Gap of a frustration-free condensate with 3 modes

N bosons with annihilators a, b, c have the Hamiltonian H/N, where H = B₁†B₁ + B₂†B₂ + 2B₃†B₃ + 2B₄†B₄ and
B₁ = 4a² − b²
B₂ = ab − 2ac
B₃ = ac − c²
B₄ = b² − 4c²
Bound the least nonzero level Δ as N → ∞.

All bounds are rounded outwards (lower ones down, upper ones up). The percentage width comes from the printed bounds.

H is a sum of positive terms hᵢⱼ, one for each pair of particles. On monomials in the creation operators it acts by differentiation, and is an integer matrix. Two particles: H = [[32,0,0,−8,0], [0,1,−2,0,0], [0,−2,6,0,−4], [−8,0,0,6,−16], [0,0,−2,−16,68]] on a²,ab,ac,b²,c²; and H = 0 on any other pair. So a pair term has norm at most 72.091.

Upper bounds. A condensate φ on which every B vanishes has zero energy. Move one boson to an eigenvector of the weighted sum of ∇B∇Bᵀ/|φ|². That state is an eigenstate of H/N up to an error of order 1/√N, so each nonzero eigenvalue x is at least Δ. For example, by amplitudes a:b:c,
1:2:1 has [[66,−32,−2], [−32,49,−66], [−2,−66,134]]/6, x(6x² − 249x + 2210) = 0, so Δ ≤ 12.862.

Lower bounds. H² sums products of pair terms that coincide (≥ 0), share one particle (T) or are disjoint (R ≥ 0). If T + tR ≥ κH for n particles and some fixed t, averaging over the n-subsets of N particles gives T + tR(n − 3)/(N − 3) ≥ κH(N − 2)/(n − 2). For large N the left side is at most H², so Δ ≥ κ/(n − 2). For n = 3, κ is the least generalized eigenvalue away from the zero mode. On the class of connected states on which H acts:
a³,a²b,a²c,ab²,abc,ac²,b³,b²c,bc²,c³: H = [[96,0,0,−8,0,0,0,0,0,0], [0,34,−4,0,0,0,−24,0,0,0], [0,−4,44,0,0,−4,0,−8,0,0], [−24,0,0,8,−2,−16,0,0,0,0], [0,0,0,−4,7,−4,0,0,−4,0], [0,0,−4,−16,−2,80,0,0,0,−12], [0,−8,0,0,0,0,18,0,−16,0], [0,0,−8,0,0,0,0,6,0,−48], [0,0,0,0,−2,0,−48,0,68,0], [0,0,0,0,0,−4,0,−16,0,204]], T = [[6144,0,0,−528,16,0,0,0,0,0], [0,266,−284,0,0,8,−336,32,256,0], [0,−284,848,0,8,−200,96,−96,0,48], [−1584,0,0,154,16,−216,0,0,0,192], [96,0,16,32,20,−256,0,0,−4,24], [0,8,−200,−216,−128,1744,0,160,8,−2520], [0,−112,32,0,0,0,216,0,−192,0], [0,32,−96,0,0,160,0,512,0,−6528], [0,256,0,0,−2,8,−576,0,512,0], [0,0,16,64,4,−840,0,−2176,0,27768]], κ = −14.15
That proves nothing.

Lower bounds on Δ as n grows. Knabe's version uses only the n-particle gap ε and the pair term's norm, and the other columns are κ/(n − 2):
n | largest matrix | gap ε of H ≥ | Knabe (ε − 72.091)/(n − 2) | t = 0 | t = 1 | t = 100 | seconds
3 | 10 | 0.9013 | none | fails (≈ −14) | fails (≈ −14) | fails (≈ −14) | 0.01
4 | 15 | 2.442 | none | fails (≈ −7.2) | fails (≈ −6.2) | 1.08 | 0.02
5 | 21 | 4.048 | none | fails (≈ −5.1) | fails (≈ −3.3) | 11.6 | 0.02
7 | 36 | 8.496 | none | fails (≈ −3.1) | fails (≈ −0.36) | 12.65 | 0.02
10 | 66 | 18.26 | none | fails (≈ −1.6) | 1.94 | 12.785 | 0.03
15 | 136 | 42.73 | none | fails (≈ −0.36) | 3.10 | 12.821 | 0.07
25 | 351 | 122.3 | 2.183 | 0.593 | 5.22 | 12.840 | 0.6

So 12.840 ≤ Δ ≤ 12.862, a width of 0.17% of the upper bound. A worst state (uncertified) at n = 25, t = 100 has mean composition 19:65:16%, against 17:67:17% (100% in all before rounding) for the best condensate above.